Periodic minorants for the fluxonium potential 0.25φ² − 16 cos φ + 1.6 cos 2φ

A Josephson junction shunted by an inductor, at zero flux, has H = 4n² + V in units of its charging energy, with V = 0.25φ² − 16 cos φ + 1.6 cos 2φ. Here n = −i d/dφ, and φ runs over the whole line. Bound the two lowest levels, E₀ and E₁.

Bounds, including those on π² and E₁ − E₀, are rounded outwards (lower ones down, upper ones up). Gaps come from the printed numbers.

Replacing the cosines by −17.6 leaves an oscillator of frequency 2, so E₀ ≥ −16.60 and E₁ ≥ −14.60. To do better, take a whole number M, put z = cos(φ/M), and keep the first J of the positive terms in φ² = M²[2(1 − z) + (1/3)(1 − z)² + (4/45)(1 − z)³ + …], for |φ| ≤ πM. Neumann cuts at ±πM only lower the levels, so in each parity the lesser of the inner level and the least V outside is a lower bound. With M = 4, V > 21.6 outside, as π² > 9.8, and J = 1 gives V ≥ 204.8z⁸ − 409.6z⁶ + 128z⁴ + 76.8z² − 8z − 6.4 inside. The inner problem's lowest even and odd states ψ have the sign of a factor G, so μₜ = ∫zᵗGψ dφ are moments of a positive measure (Handy and Bessis). Write (H − E)Gh(z) = GR, with primes for d/dz. Then ∫GRψ dφ = 0 is their recursion.
For E₀, with G = 1 and μ₀ = 1:
  R = (0.25z² − 0.25)h″ + 0.25zh′ + (204.8z⁸ − 409.6z⁶ + 128z⁴ + 76.8z² − 8z − 6.4 − E)h
  204.8μₜ₊₈ − 409.6μₜ₊₆ + 128μₜ₊₄ + 76.8μₜ₊₂ − 8μₜ₊₁ + [0.05(5t² − 128) − E]μₜ − 0.25t(t − 1)μₜ₋₂ = 0
  μ₈ = (32 + 5E + 40μ₁ − 384μ₂ − 640μ₄ + 2048μ₆)/1024
  μ₉ = (123μ₁ + 20Eμ₁ + 160μ₂ − 1536μ₃ − 2560μ₅ + 8192μ₇)/4096
  μ₁₀ = (133 + 20E + 160μ₁ − 1482μ₂ + 10Eμ₂ + 80μ₃ − 3328μ₄ + 6912μ₆)/2048
At E = −10,
  h = z⁶ − 3z⁵ + 3.2z⁴ − 1.4z³ + 0.32z² − 0.2016z + 0.08378
  h′ = 6z⁵ − 15z⁴ + 12.8z³ − 4.2z² + 0.64z − 0.2016
  h″ = 30z⁴ − 60z³ + 38.4z² − 8.4z + 0.64
  R = 204.8z¹⁴ − 614.4z¹³ + 245.76z¹² + 942.08z¹¹ − 1117.184z¹⁰ + 148.15232z⁹ + 372.486144z⁸ − 335.02464z⁷ + 289.003712z⁶ − 188.4748z⁵ + 63.31984z⁴ − 11.23288z³ − 0.080896z² + 0.6536z + 0.141608
R is positive for −1 < z < 1. As h > 0 too, the local energy E + R/h exceeds E, and E₀ > −10 (Barta).
For E₁, with G = sin(φ/8) and μ₀ = 1:
  R = (0.25z² − 0.25)h″ + (0.5z + 0.25)h′ + (204.8z⁸ − 409.6z⁶ + 128z⁴ + 76.8z² − 8z − 6.3375 − E)h
  204.8μₜ₊₈ − 409.6μₜ₊₆ + 128μₜ₊₄ + 76.8μₜ₊₂ − 8μₜ₊₁ + [0.0125(20t² + 20t − 507) − E]μₜ + 0.25tμₜ₋₁ − 0.25t(t − 1)μₜ₋₂ = 0
  μ₈ = (507 + 80E + 640μ₁ − 6144μ₂ − 10240μ₄ + 32768μ₆)/16384
  μ₉ = (−20 + 467μ₁ + 80Eμ₁ + 640μ₂ − 6144μ₃ − 10240μ₅ + 32768μ₇)/16384
  μ₁₀ = (1054 + 160E + 1240μ₁ − 11901μ₂ + 80Eμ₂ + 640μ₃ − 26624μ₄ + 55296μ₆)/16384
At E = −2.4,
  h = z⁸ − 0.8z⁷ − 1.3z⁶ + 0.8z⁵ + 0.79z⁴ − 0.3z³ − 0.235z² + 0.0402z + 0.0315
  h′ = 8z⁷ − 5.6z⁶ − 7.8z⁵ + 4z⁴ + 3.16z³ − 0.9z² − 0.47z + 0.0402
  h″ = 56z⁶ − 33.6z⁵ − 39z⁴ + 16z³ + 9.48z² − 1.8z − 0.47
  R = 204.8z¹⁶ − 163.84z¹⁵ − 675.84z¹⁴ + 491.52z¹³ + 822.272z¹² − 491.52z¹¹ − 461.312z¹⁰ + 164.07296z⁹ + 124.4497z⁸ + 10.92408z⁷ − 12.64165z⁶ − 14.9144z⁵ − 0.026625z⁴ + 2.03861z³ + 0.0754125z² − 0.0576875z + 0.00351875
R is positive for −1 < z < 1, with minimum 3.3×10⁻⁴ at z ≈ 0.0899. Also h > 0, so E₁ > −2.4.

The table has the best bounds found for other M and J too, each with an exactly checked h. Diagonalization guides the choice of M, E and the highest moment, and the times leave out the lower orders run first. The gap is from E₀'s lower bound to its best upper bound, which is given below, relative to E₁ − E₀ ≈ 9.24.

M | J | highest moment in either parity | E₀ ≥ | E₁ ≥ | gap | seconds
4 | 1 | 32 | −9.79575 | −2.1 | 8.1×10⁻⁵ | 0.9
4 | 2 | 40 | −9.795016 | −0.88 | 1.5×10⁻⁶ | 2
5 | 1 | 40 | −9.79548 | −1.51 | 5.2×10⁻⁵ | 2
5 | 3 | 48 | −9.7950038 | −0.55455 | 1.8×10⁻⁷ | 3
6 | 4 | 56 | −9.79500268 | −0.5544241 | 5.4×10⁻⁸ | 7
7 | 8 | 64 | −9.79500232 | −0.55441724 | 1.5×10⁻⁸ | 13

For M = 5 and J = 3 the potential is (147456z¹⁰ − 368640z⁸ + 322560z⁶ − 46080z⁵ − 115200z⁴ + 57500z³ + 15075z² − 17700z + 2437)/180. Moments up to z¹², z¹⁶, z²⁰, z²⁴, z³² and z⁴⁰ give E₀ ≥ −11.5, −10.01, −9.8034, −9.8002, −9.795054 and −9.7950038.

From above, a Gaussian of variance v, and φ times it, have the energies
  1/v + 0.25v − 16 exp(−0.5v) + 1.6 exp(−2v)
  3/v + 0.75v − 16(1 − v) exp(−0.5v) + 1.6(1 − 4v) exp(−2v)

oscillator states of each parity | v | E₀ ≤ | E₁ ≤
1 | 0.4 | −9.780 | −0.491
4 | 0.4 | −9.7949952 | −0.55375
12 | 0.6 | −9.79500218 | −0.55428
45 | 0.8 | −9.79500218 | −0.55441645

So the best bounds put the transition energy E₁ − E₀ in [9.24058494, 9.24058587].